From DQ towards DQG, one inequality at a time: cis-difluorodiazene (FNNF) with N1–N2 at 1.8 Å, (6e, 5o)

The model geometry is planar C2v, with these bond lengths in Å: N1–F1, N2–F2 1.36; N1–N2 1.21. Angle: F1–N1–N2 115°. Dihedral: F1–N1–N2–F2 0°. From there N1–N2 is set to 1.8 Å, the pieces moving rigidly. H is the Coulomb Hamiltonian of 6 electrons in the 5 natural orbitals of a ¹A₁ CASSCF/STO-3G solution, with 13 inner orbitals (6 a₁, 1 b₁, 6 b₂) kept full. This finite model is defined by its integrals in double precision, and its lower bounds say nothing about the continuum.

Orbitals (C2v labels; main atomic weights):
1 (a₂): nonbonding π; F 2p 94%
2 (a₁): σ(N1–N2); N 2p 96%
3 (b₁): π(N1–N2); N 2p 95%
4 (a₂): π*(N1–N2); N 2p 94%
5 (b₂): σ*(N1–N2); N 2p 88%

The determinant Φ with occupations |22200⟩ lies at −303.2464 hartree. E is H's lowest singlet eigenvalue, in millihartree (mEh) from there, and −E will be called the correlation energy. Starting from the DQ lower bound, how much does each short violated inequality of type G buy?

Energy bounds are rounded outwards (lower ones down, upper ones up). The gaps and percentages that follow come from the printed numbers.

⟨H⟩ is linear in the one- and two-electron density matrices (the moments), so its minimum under conditions that every state obeys is a lower bound, here certified in interval arithmetic. The minimizing moments are called the optimum. With annihilators a, occupations n = a†a and their total N, ⟨B†B⟩ ≥ 0 for any linear combination B of monomials aa (D), a†a† (Q) or a†a (G). The moments are spin-invariant, and obey the sum rules ⟨X(N − 6)⟩ = ⟨XS_z⟩ = 0 for X = 1 or a†a.

Full CI (17 ¹A₁ functions) gives a state Ψ with the leading weights |22200⟩ 0.673, |22020⟩ 0.204, |21111⟩ 0.049, |20202⟩ 0.041, |20022⟩ 0.031, |22002⟩ 0.00064 and occupations 1.999, 1.805, 1.479, 0.521, 0.195. Ψ proves E ≤ −233.73 and is numerically exact, so a lower bound's gap to that is its own slack. DQ gives E ≥ −790.0, a gap of 238% of the correlation energy, and DQG gives E ≥ −241.68 (3.4%, in 0.07 s). Each step below finds a few monomials that expose a violation in the last optimum, imposes the condition on all their combinations (a small block of its matrix), and minimizes again. Progress is given as a share of the way from DQ to DQG. Moments are uncertified, and those of the DQ optimum include the occupations 1.997, 1.336, 1.336, 0.667, 0.664.

Step 1. The optimum violates G on orbitals 2 [σ(N1–N2)], 3 [π(N1–N2)], 4 [π*(N1–N2)] and 5 [σ*(N1–N2)]. Take B₁ = a†₄↑a₃↑, B₂ = a†₂↑a₅↑ and B₃ = a†₂↓a₅↓.
rounded mean of | Ψ | DQ
B₁†B₁ = n₃↑(1−n₄↑) = n₃↑ − n₃↑n₄↑ | 0.727 | 0.666
B₂†B₂ = (1−n₂↑)n₅↑ = n₅↑ − n₂↑n₅↑ | 0.085 | 0.332
B₃†B₃ = (1−n₂↓)n₅↓ = n₅↓ − n₂↓n₅↓ | 0.085 | 0.332
B₁†B₂ = a†₃↑a₄↑a†₂↑a₅↑ = −a†₂↑a†₃↑a₅↑a₄↑ | 0.002 | 0.470
B₁†B₃ = a†₃↑a₄↑a†₂↓a₅↓ = −a†₂↓a†₃↑a₅↓a₄↑ | 0.111 | 0.474
B₂†B₃ = a†₅↑a₂↑a†₂↓a₅↓ = −a†₂↓a†₅↑a₅↓a₂↑ | 0.001 | 0.000
For B = B₁ − B₂ − B₃, the last column gives ⟨B†B⟩ = 0.666 + 0.332 + 0.332 − 2×0.470 − 2×0.474 + 2×0.000 = −0.558, against 0.673 in Ψ. Then E ≥ −782.0, up by 8.0, and 1.5% of the way.

Step 2. The optimum violates G on orbitals 2 [σ(N1–N2)], 3 [π(N1–N2)], 4 [π*(N1–N2)] and 5 [σ*(N1–N2)]. Take B₁ = a†₄↑a₃↑, B₂ = a†₃↓a₄↓ and B₃ = a†₂↑a₅↑.
rounded mean of | Ψ | after step 1
B₁†B₁ = n₃↑(1−n₄↑) = n₃↑ − n₃↑n₄↑ | 0.727 | 0.582
B₂†B₂ = (1−n₃↓)n₄↓ = n₄↓ − n₃↓n₄↓ | 0.248 | 0.416
B₃†B₃ = (1−n₂↑)n₅↑ = n₅↑ − n₂↑n₅↑ | 0.085 | 0.338
B₁†B₂ = a†₃↑a₄↑a†₃↓a₄↓ = a†₃↑a†₃↓a₄↓a₄↑ | −0.407 | −0.412
B₁†B₃ = a†₃↑a₄↑a†₂↑a₅↑ = −a†₂↑a†₃↑a₅↑a₄↑ | 0.002 | 0.330
B₂†B₃ = a†₄↓a₃↓a†₂↑a₅↑ = −a†₂↑a†₄↓a₅↑a₃↓ | −0.001 | 0.253
For B = B₁ + B₂ − B₃, the last column gives ⟨B†B⟩ = 0.582 + 0.416 + 0.338 − 2×0.412 − 2×0.330 − 2×0.253 = −0.654, against 0.244 in Ψ. Then E ≥ −753.8, up by 28.2, and 6.6% of the way.

Step 3. The optimum violates G on orbitals 2 [σ(N1–N2)], 3 [π(N1–N2)], 4 [π*(N1–N2)] and 5 [σ*(N1–N2)]. Take B₁ = a†₃↑a₂↓ and B₂ = a†₄↑a₅↓.
rounded mean of | Ψ | after step 2
B₁†B₁ = n₂↓(1−n₃↑) = n₂↓ − n₂↓n₃↑ | 0.205 | 0.085
B₂†B₂ = (1−n₄↑)n₅↓ = n₅↓ − n₄↑n₅↓ | 0.042 | 0.015
B₁†B₂ = a†₂↓a₃↑a†₄↑a₅↓ = a†₂↓a†₄↑a₅↓a₃↑ | 0.001 | −0.241
In the last column the cross term's size exceeds the Cauchy–Schwarz limit √(0.085×0.015) = 0.036. For B = B₁ + B₂, ⟨B†B⟩ = 0.085 + 0.015 − 2×0.241 = −0.382, against 0.249 in Ψ. Then E ≥ −694.7, up by 59.1, and 17% of the way.

Step 4. The optimum violates G on orbitals 2 [σ(N1–N2)], 3 [π(N1–N2)], 4 [π*(N1–N2)] and 5 [σ*(N1–N2)]. Take B₁ = a†₅↓a₂↓, B₂ = a†₃↑a₄↑ and B₃ = a†₂↑a₅↑.
rounded mean of | Ψ | after step 3
B₁†B₁ = n₂↓(1−n₅↓) = n₂↓ − n₂↓n₅↓ | 0.890 | 0.615
B₂†B₂ = (1−n₃↑)n₄↑ = n₄↑ − n₃↑n₄↑ | 0.248 | 0.428
B₃†B₃ = (1−n₂↑)n₅↑ = n₅↑ − n₂↑n₅↑ | 0.085 | 0.384
B₁†B₂ = a†₂↓a₅↓a†₃↑a₄↑ = −a†₂↓a†₃↑a₅↓a₄↑ | 0.111 | 0.325
B₁†B₃ = a†₂↓a₅↓a†₂↑a₅↑ = a†₂↑a†₂↓a₅↓a₅↑ | −0.246 | −0.471
B₂†B₃ = a†₄↑a₃↑a†₂↑a₅↑ = −a†₂↑a†₄↑a₅↑a₃↑ | −0.073 | 0.314
For B = B₁ − B₂ + B₃, the last column gives ⟨B†B⟩ = 0.615 + 0.428 + 0.384 − 2×0.325 − 2×0.471 − 2×0.314 = −0.793, against 0.655 in Ψ. Then E ≥ −566.3, up by 128.4, and 41% of the way.

Step 5. The optimum violates G on orbitals 2 [σ(N1–N2)], 3 [π(N1–N2)], 4 [π*(N1–N2)] and 5 [σ*(N1–N2)]. Take B₁ = a†₅↑a₃↓ and B₂ = a†₂↑a₄↓.
rounded mean of | Ψ | after step 4
B₁†B₁ = n₃↓(1−n₅↑) = n₃↓ − n₃↓n₅↑ | 0.686 | 0.434
B₂†B₂ = (1−n₂↑)n₄↓ = n₄↓ − n₂↑n₄↓ | 0.044 | 0.064
B₁†B₂ = a†₃↓a₅↑a†₂↑a₄↓ = a†₂↑a†₃↓a₅↑a₄↓ | −0.111 | −0.329
In the last column the cross term's size exceeds the Cauchy–Schwarz limit √(0.434×0.064) = 0.167. For B = B₁ + B₂, ⟨B†B⟩ = 0.434 + 0.064 − 2×0.329 = −0.160, against 0.508 in Ψ. Then E ≥ −563.6, up by 2.7, and 41% of the way.

Step 6. The optimum violates G on orbitals 2 [σ(N1–N2)] and 3 [π(N1–N2)]. Take B₁ = a†₃↑a₂↓ and B₂ = a†₂↑a₃↓.
rounded mean of | Ψ | after step 5
B₁†B₁ = n₂↓(1−n₃↑) = n₂↓ − n₂↓n₃↑ | 0.205 | 0.198
B₂†B₂ = (1−n₂↑)n₃↓ = n₃↓ − n₂↑n₃↓ | 0.042 | 0.073
B₁†B₂ = a†₂↓a₃↑a†₂↑a₃↓ = −a†₂↑a†₂↓a₃↓a₃↑ | −0.015 | 0.299
In the last column the cross term's size exceeds the Cauchy–Schwarz limit √(0.198×0.073) = 0.120. For B = B₁ − B₂, ⟨B†B⟩ = 0.198 + 0.073 − 2×0.299 = −0.327, against 0.277 in Ψ. Then E ≥ −562.1, up by 1.5, and 42% of the way.

Step 7. The optimum violates G on orbitals 2 [σ(N1–N2)] and 3 [π(N1–N2)]. Take B₁ = a†₂↑a₂↓ and B₂ = a†₃↑a₃↓.
rounded mean of | Ψ | after step 6
B₁†B₁ = (1−n₂↑)n₂↓ = n₂↓ − n₂↑n₂↓ | 0.024 | 0.022
B₂†B₂ = (1−n₃↑)n₃↓ = n₃↓ − n₃↑n₃↓ | 0.024 | 0.021
B₁†B₂ = a†₂↓a₂↑a†₃↑a₃↓ = a†₂↓a†₃↑a₃↓a₂↑ | −0.024 | −0.076
In the last column the cross term's size exceeds the Cauchy–Schwarz limit √(0.022×0.021) = 0.021. For B = B₁ + B₂, ⟨B†B⟩ = 0.022 + 0.021 − 2×0.076 = −0.109, against 0.000 in Ψ. Then E ≥ −556.8, up by 5.3, and 43% of the way.

Step 8. The optimum violates G on orbitals 2 [σ(N1–N2)], 3 [π(N1–N2)], 4 [π*(N1–N2)] and 5 [σ*(N1–N2)]. Take B₁ = a†₃↑a₂↓, B₂ = a†₂↑a₃↓ and B₃ = a†₄↑a₅↓.
rounded mean of | Ψ | after step 7
B₁†B₁ = n₂↓(1−n₃↑) = n₂↓ − n₂↓n₃↑ | 0.205 | 0.212
B₂†B₂ = (1−n₂↑)n₃↓ = n₃↓ − n₂↑n₃↓ | 0.042 | 0.122
B₃†B₃ = (1−n₄↑)n₅↓ = n₅↓ − n₄↑n₅↓ | 0.042 | 0.121
B₁†B₂ = a†₂↓a₃↑a†₂↑a₃↓ = −a†₂↑a†₂↓a₃↓a₃↑ | −0.015 | 0.161
B₁†B₃ = a†₂↓a₃↑a†₄↑a₅↓ = a†₂↓a†₄↑a₅↓a₃↑ | 0.001 | −0.160
B₂†B₃ = a†₃↓a₂↑a†₄↑a₅↓ = a†₃↓a†₄↑a₅↓a₂↑ | 0.000 | 0.000
For B = B₁ − B₂ + B₃, the last column gives ⟨B†B⟩ = 0.212 + 0.122 + 0.121 − 2×0.161 − 2×0.160 − 2×0.000 = −0.187, against 0.321 in Ψ. Then E ≥ −554.9, up by 1.9, and 43% of the way.

Step 9. The optimum violates G on orbitals 2 [σ(N1–N2)], 3 [π(N1–N2)], 4 [π*(N1–N2)] and 5 [σ*(N1–N2)]. Take B₁ = a†₄↑a₂↓, B₂ = a†₂↑a₄↓ and B₃ = a†₃↑a₅↓.
rounded mean of | Ψ | after step 8
B₁†B₁ = n₂↓(1−n₄↑) = n₂↓ − n₂↓n₄↑ | 0.686 | 0.440
B₂†B₂ = (1−n₂↑)n₄↓ = n₄↓ − n₂↑n₄↓ | 0.044 | 0.222
B₃†B₃ = (1−n₃↑)n₅↓ = n₅↓ − n₃↑n₅↓ | 0.044 | 0.215
B₁†B₂ = a†₂↓a₄↑a†₂↑a₄↓ = −a†₂↑a†₂↓a₄↓a₄↑ | 0.023 | 0.258
B₁†B₃ = a†₂↓a₄↑a†₃↑a₅↓ = a†₂↓a†₃↑a₅↓a₄↑ | −0.111 | −0.312
B₂†B₃ = a†₄↓a₂↑a†₃↑a₅↓ = −a†₃↑a†₄↓a₅↓a₂↑ | −0.005 | 0.000
For B = B₁ − B₂ + B₃, the last column gives ⟨B†B⟩ = 0.440 + 0.222 + 0.215 − 2×0.258 − 2×0.312 − 2×0.000 = −0.263, against 0.516 in Ψ. Then E ≥ −552.9, up by 2.0, and 43% of the way.

Step 10. The optimum violates G on orbitals 2 [σ(N1–N2)], 3 [π(N1–N2)], 4 [π*(N1–N2)] and 5 [σ*(N1–N2)]. Take B₁ = a†₅↑a₄↓, B₂ = a†₄↑a₅↓ and B₃ = a†₂↑a₃↓.
rounded mean of | Ψ | after step 9
B₁†B₁ = n₄↓(1−n₅↑) = n₄↓ − n₄↓n₅↑ | 0.205 | 0.226
B₂†B₂ = (1−n₄↑)n₅↓ = n₅↓ − n₄↑n₅↓ | 0.042 | 0.129
B₃†B₃ = (1−n₂↑)n₃↓ = n₃↓ − n₂↑n₃↓ | 0.042 | 0.107
B₁†B₂ = a†₄↓a₅↑a†₄↑a₅↓ = −a†₄↑a†₄↓a₅↓a₅↑ | −0.016 | 0.192
B₁†B₃ = a†₄↓a₅↑a†₂↑a₃↓ = a†₂↑a†₄↓a₅↑a₃↓ | 0.001 | −0.160
B₂†B₃ = a†₅↓a₄↑a†₂↑a₃↓ = a†₂↑a†₅↓a₄↑a₃↓ | 0.000 | 0.000
For B = B₁ − B₂ + B₃, the last column gives ⟨B†B⟩ = 0.226 + 0.129 + 0.107 − 2×0.192 − 2×0.160 − 2×0.000 = −0.242, against 0.323 in Ψ. Then E ≥ −550.5, up by 2.4, and 44% of the way.

Some later steps, taken in the same way:
step | type | the block's lowest eigenvalue | E ≥ | of the way | gap over −E
15 | G | −0.0089 | −537.9 | 46% | 130%
20 | G | −0.0017 | −537.1 | 46% | 130%
30 | G | −0.000002 | −536.8 | 46% | 130%

At step 10, withdrawing the block of step 1, 2, 3, 4, 5, 6, 7, 8, 9 or 10 would cost 0.6, 144.6, under 0.1, 94.0, under 0.1, under 0.1, 5.1, 2.5, 4.4 or 2.4 mEh. After step 30 the search finds nothing more to add. After step 30, the whole matrix still has an eigenvalue of −0.63 in G.